Temple and Schur bounds for Ni₃Fe₂ as an edge-capped cubane

Sites 1, 2, 3 are Ni²⁺ (s = 1); sites 4, 5 are Fe³⁺ (s = 5/2). H = Σ J Sᵢ·Sⱼ over 8 bonds (model values, cm⁻¹):
J = 45 on 1–5
J = 40 on 1–4, 2–4, 2–5
J = 35 on 3–4
J = −4 on 1–2, 1–3, 2–3
Bound E(S), the lowest energy of total spin S, and find the ground state's spin.

Bounds are rounded outwards (lower ones down, upper ones up), and the squared elements w and the terms of Schur's sum are rounded up. Errors and differences come from the printed numbers.

With S(…) summing spins, H is H₀ = −4 S₁·S₂ + 35 S₃·S₄ + 40 S(1,2)·S(3,4,5) plus V = −44 S₁·S₃ + 5 S₁·S₅ − 44 S₂·S₃. If S(1,2), S(3,4) and S(3,4,5) have spins a, b and c, H₀ has Kambe's levels ε = −22 a(a+1) + 17.5 b(b+1) − 20 c(c+1) + 20 S(S+1) − 180.125. Piece by piece,
  −44 S₁·S₃ ≥ −44×1×1 = −44
  5 S₁·S₅ ≥ −5×1×(5/2 + 1) = −17.5
  −44 S₂·S₃ ≥ −44×1×1 = −44
So V ≥ −44 − 17.5 − 44 = −105.5.

By Weyl, a sector's nth level is at least its nth ε − 105.5; ρ is this bound for n = 2. Its first Kambe state has ⟨H⟩ = η ≥ E, where each bond of V adds J × projection factors × the dot product of the groups it joins. V's squared elements w to other states follow from 6j symbols, and only nonzero ones are listed. Temple gives E ≥ η − Σw/(ρ − η) if η < ρ. The Schur complement gives E ≥ L if L < ρ and Σ w/(ε − 105.5 − L) ≤ η − L.

S = 2, 25 multiplets: (a, b, c) = (2, 3/2, 4) at ε = −526.5, (2, 5/2, 4) at −439, (2, 3/2, 3) at −366.5, (2, 7/2, 4) at −316.5, …
  η = −526.5 − 44×(1/2)×(−3/20)×(−10) + 5×(1/2)×(5/8)×(−10) − 44×(1/2)×(−3/20)×(−10) = −608.125, and ρ = −544.5.
  To (2, 5/2, 4) at −439: w = (−44 − 44)²×7/24 < 2259
  To (2, 3/2, 3) at −366.5: w = (−2×44 + 5×5 − 2×44)²×27/2240 < 274.9
  To (2, 5/2, 3) at −279: w = (−44 − 44)²×1/120 < 64.54
  To (1, 3/2, 3) at −278.5: w = (−2×44 + 5×5 + 2×44)²×27/1120 < 15.07
  Temple: E ≥ −608.125 − 2613.51/63.625 ≥ −649.3, worse than Weyl's −632.
  Schur: L = −635.1 works, as 2259/90.6 + 274.9/163.1 + 64.54/250.6 + 15.07/251.1 ≤ 24.94 + 1.69 + 0.26 + 0.07 = 26.96 ≤ 26.975. Weyl's −632 is better.

S = 3, 26 multiplets: (a, b, c) = (2, 5/2, 5) at ε = −519, (2, 3/2, 4) at −406.5, (2, 7/2, 5) at −396.5, (2, 5/2, 4) at −319, …
  η = −519 − 44×(1/2)×(2/35)×(−12) + 5×(1/2)×(1/2)×(−12) − 44×(1/2)×(2/35)×(−12) = −17634/35, between −503.83 and −503.82, and ρ = −512.
  To (2, 3/2, 4) at −406.5: w = (−44 − 44)²×77/225 < 2651
  To (2, 7/2, 5) at −396.5: w = (−44 − 44)²×6/49 < 948.3
  To (2, 5/2, 4) at −319: w = (−4×44 − 35×5 − 4×44)²×11/29400 < 104
  To (1, 5/2, 4) at −231: w = (−4×44 − 35×5 + 4×44)²×11/17640 < 19.1
  To (2, 7/2, 4) at −196.5: w = (−44 − 44)²×1/441 < 17.57
  Temple fails, as η ≥ ρ.
  Schur: L = −567.3 works, as 2651/55.3 + 948.3/65.3 + 104/142.8 + 19.1/230.8 + 17.57/265.3 ≤ 47.94 + 14.53 + 0.73 + 0.09 + 0.07 = 63.36 ≤ 63.47.

S = 1, 19 multiplets: (a, b, c) = (2, 3/2, 3) at ε = −446.5, (2, 5/2, 3) at −359, (2, 3/2, 2) at −326.5, (2, 3/2, 1) at −246.5, …
  η = −446.5 − 44×(1/2)×(−7/60)×(−8) + 5×(1/2)×(17/24)×(−8) − 44×(1/2)×(−7/60)×(−8) = −7526/15, between −501.734 and −501.733, and ρ = −464.5.
  To (2, 5/2, 3) at −359: w = (−44 − 44)²×14/25 < 4336.7
  To (2, 3/2, 2) at −326.5: w = (−2×44 + 5×5 − 2×44)²×16/1125 < 324.29
  To (2, 5/2, 2) at −239: w = (−44 − 44)²×7/375 < 144.56
  To (1, 3/2, 2) at −238.5: w = (−2×44 + 5×5 + 2×44)²×16/375 < 26.667
  Temple: E ≥ −501.734 − 4832.217/37.233 ≥ −631.6, worse than Weyl's −552.
  Schur: L = −553.8 works, as 4336.7/89.3 + 324.29/121.8 + 144.56/209.3 + 26.667/209.8 ≤ 48.564 + 2.663 + 0.691 + 0.128 = 52.046 ≤ 52.066. Weyl's −552 is better.

S = 4, 23 multiplets: (a, b, c) = (2, 7/2, 6) at ε = −476.5, (2, 5/2, 5) at −359, (1, 5/2, 5) at −271, (2, 3/2, 4) at −246.5, …
  η = −476.5 − 44×(1/2)×(1/6)×(−14) + 5×(1/2)×(5/12)×(−14) − 44×(1/2)×(1/6)×(−14) = −4661/12, between −388.42 and −388.41, and ρ = −464.5.
  To (2, 5/2, 5) at −359: w = (−44 − 44)²×65/231 < 2180
  To (2, 7/2, 5) at −236.5: w = (−2×44 − 7×5 − 2×44)²×65/5544 < 522
  To (1, 7/2, 5) at −148.5: w = (−2×44 − 7×5 + 2×44)²×65/3696 < 21.55
  Temple fails, as η ≥ ρ.
  Schur: L = −487.4 works, as 2180/22.9 + 522/145.4 + 21.55/233.4 ≤ 95.2 + 3.6 + 0.1 = 98.9 ≤ 98.98.

Diagonalization certifies −620.3952 ≤ E(2) ≤ −620.3951. Errors from that upper end, relative to η − E ≈ −608.125 + 620.3951 = 12.2701, with Schur and Ritz keeping the lowest Kambe states exactly:
  Weyl: ≥ −632 (95%)
  Temple: ≥ −649.3 (236%)
  1 state: ≥ −635.1 (120%), ≤ −608.125 (100%)
  2 states: ≥ −620.75 (2.9%), ≤ −619.80 (4.9%)
  3 states: ≥ −620.76 (3.0%), ≤ −619.98 (3.4%)
  5 states: ≥ −620.412 (0.14%), ≤ −620.333 (0.51%)
  9 states: ≥ −620.3973 (0.018%), ≤ −620.3911 (0.033%)
Schur's bound holds at every size, but need not rise with it.
Second-order perturbation theory, −608.125 − 2259/87.5 − 274.9/160 − 64.54/247.5 − 15.07/248 ≈ −636.0, is too low by 127% of η − E.

For other spins Weyl gives E(0) ≥ −472 from (2, 3/2, 2), E(5) ≥ −382 from (2, 7/2, 6), E(6) ≥ −142 from (2, 7/2, 6), and no less for the rest. So S = 2 is lowest, by between −567.3 + 620.3951 = 53.0951 and −503.82 + 620.3952 = 116.5752 cm⁻¹.